Free energy of a mixed-spin Heisenberg cluster on a ring of 4

Quantum spins a, c of size 1 and b, d of size 3/2 have H = ΣJ S·S′ = a·b + c·d + 3 (a·d + b·c). With ħ and Boltzmann's constant 1, bound F = −T ln Z at T = 3.

Bounds are rounded outwards (lower ones down, upper ones up), and the gaps between them come from the printed numbers.

There are 3² × 4² = 144 states. With X = S(S + 1) = 2 and 15/4, the means mₙ of Hⁿ over them are m₁ = 0, m₂ = ΣJ²XX′/3 = (2×2×(15/4) + 2×9×2×(15/4))/3 = 50 and, with no triangles, m₃ = −ΣJ³XX′/6 = −(2×2×(15/4) + 2×27×2×(15/4))/6 = −70. Exact integer traces give the next ones as 6240, −26640, 1059540, −8254260.

Adding angular momenta, a·b ≥ −5/2, 3 a·d ≥ −15/2, 3 b·c ≥ −15/2 and c·d ≥ −5/2, so H ≥ −20. Parallel spins give the ceiling 12.

Z/144 is the mean over the spectrum of φ(x) = exp(−(1/3)x), whose derivatives alternate in sign. A Gauss, Radau or Lobatto rule replaces the spectrum by a few weighted nodes with the same first K moments. It fixes none, one or both of those two ends as nodes, and the others are the roots of an orthogonal polynomial. By Hermite's remainder it overestimates Z if it has a node at −20, and otherwise underestimates it.
K = 2: Radau gives (1/9) φ(−20) + (8/9) φ(5/2) ≈ 87.31 + 0.39, so F ≥ −28.332.
   Radau gives (72/97) φ(−25/6) + (25/97) φ(12) ≈ 2.9768 + 0.0047, so F ≤ −18.186.
K = 3: Lobatto gives (277/5552) φ(−20) + 0.7573 φ(−33/19) + (805/4176) φ(12) ≈ 39.20 + 1.35 + 0.004, so F ≥ −26.018.
   Gauss, from the roots of 5x² + 7x − 250, gives 0.4507 φ((−7 − 3√561)/10) + 0.5493 φ((−7 + 3√561)/10) ≈ 6.080 + 0.065, so F ≤ −20.356.
K = 4: Radau, from the roots of 161x² − 503x − 6229, gives 0.02669 φ(−20) + 0.5636 φ(−4.851) + 0.4097 φ(7.975) ≈ 20.97 + 2.84 + 0.03, so F ≥ −24.424.
   Radau, from the roots of 277x² + 2573x − 4745, gives 0.242254 φ(−10.8654) + 0.6198 φ(1.577) + 0.1379 φ(12) ≈ 9.061 + 0.366 + 0.003, so F ≤ −21.641.
K = 5: Lobatto, from the roots of 10919x² + 55296x − 267160, gives 0.014036 φ(−20) + 0.3402 φ(−8.089) + 0.5255 φ(3.025) + 0.1203 φ(12) ≈ 11.029 + 5.044 + 0.192 + 0.002, so F ≥ −23.277.
   Gauss, from the roots of x³ + 3.9550x² − 119.26x − 127.75, gives 0.1545 φ(−12.61) + 0.5819 φ(−1.045) + 0.2636 φ(9.699) ≈ 10.34 + 0.82 + 0.01, so F ≤ −22.149.
K = 6: Radau, from the roots of x³ − 0.69722x² − 104.73x + 52.242, gives 0.008581 φ(−20) + 0.2287 φ(−10.14) + 0.5483 φ(0.4984) + 0.2144 φ(10.34) ≈ 6.74 + 6.72 + 0.46 + 0.01, so F ≥ −22.812.
   Radau, from the roots of x³ + 12.972x² − 35.504x − 282.21, gives 0.09606 φ(−14.07) + 0.4361 φ(−3.963) + 0.3652 φ(5.061) + 0.1026 φ(12) ≈ 10.456 + 1.634 + 0.068 + 0.002, so F ≤ −22.403.

Twenty traces took <0.01 s. Gaps are relative to −T ln 144 − F, which is 7.62 at the last row's midpoint, and K = 11 is skipped.
K | F ≥ | F ≤ | gap
6 | −22.812 | −22.403 | 5.4%
7 | −22.611 | −22.487 | 1.6%
8 | −22.557 | −22.521 | 0.47%
9 | −22.5349 | −22.5274 | 0.098%
10 | −22.5312 | −22.5294 | 0.024%
12 | −22.529844 | −22.529792 | 0.00068%
13 | −22.5298042 | −22.5297985 | 7.5×10⁻⁵%
For the lower bound at K = 6, the floor −16.89 from a certified diagonalization gives −22.615.

The susceptibility has χT = tr M²e^(−H/T)/Z, with M = ΣSᶻ. The same rules bound that trace, on the spectrum weighted by M², and it is divided by the opposite bound on Z. The mean of M² over all states is ΣX/3 = 23/6, that of M²H is (2/9)ΣJXX′ = 40/3, and higher powers of H give 640/3, 4400/3, 24700, 178900. With K = 12:
T | F ≥ | F ≤ | χT ≥ | χT ≤
12 | −61.769 | −61.768 | 2.818 | 2.819
6 | −34.036 | −34.035 | 2.049 | 2.050
3 | −22.530 | −22.529 | 1.210 | 1.211
3/2 | −18.82 | −18.80 | 0.75 | 0.78
3/4 | −18.08 | −17.69 | 0.39 | 1.68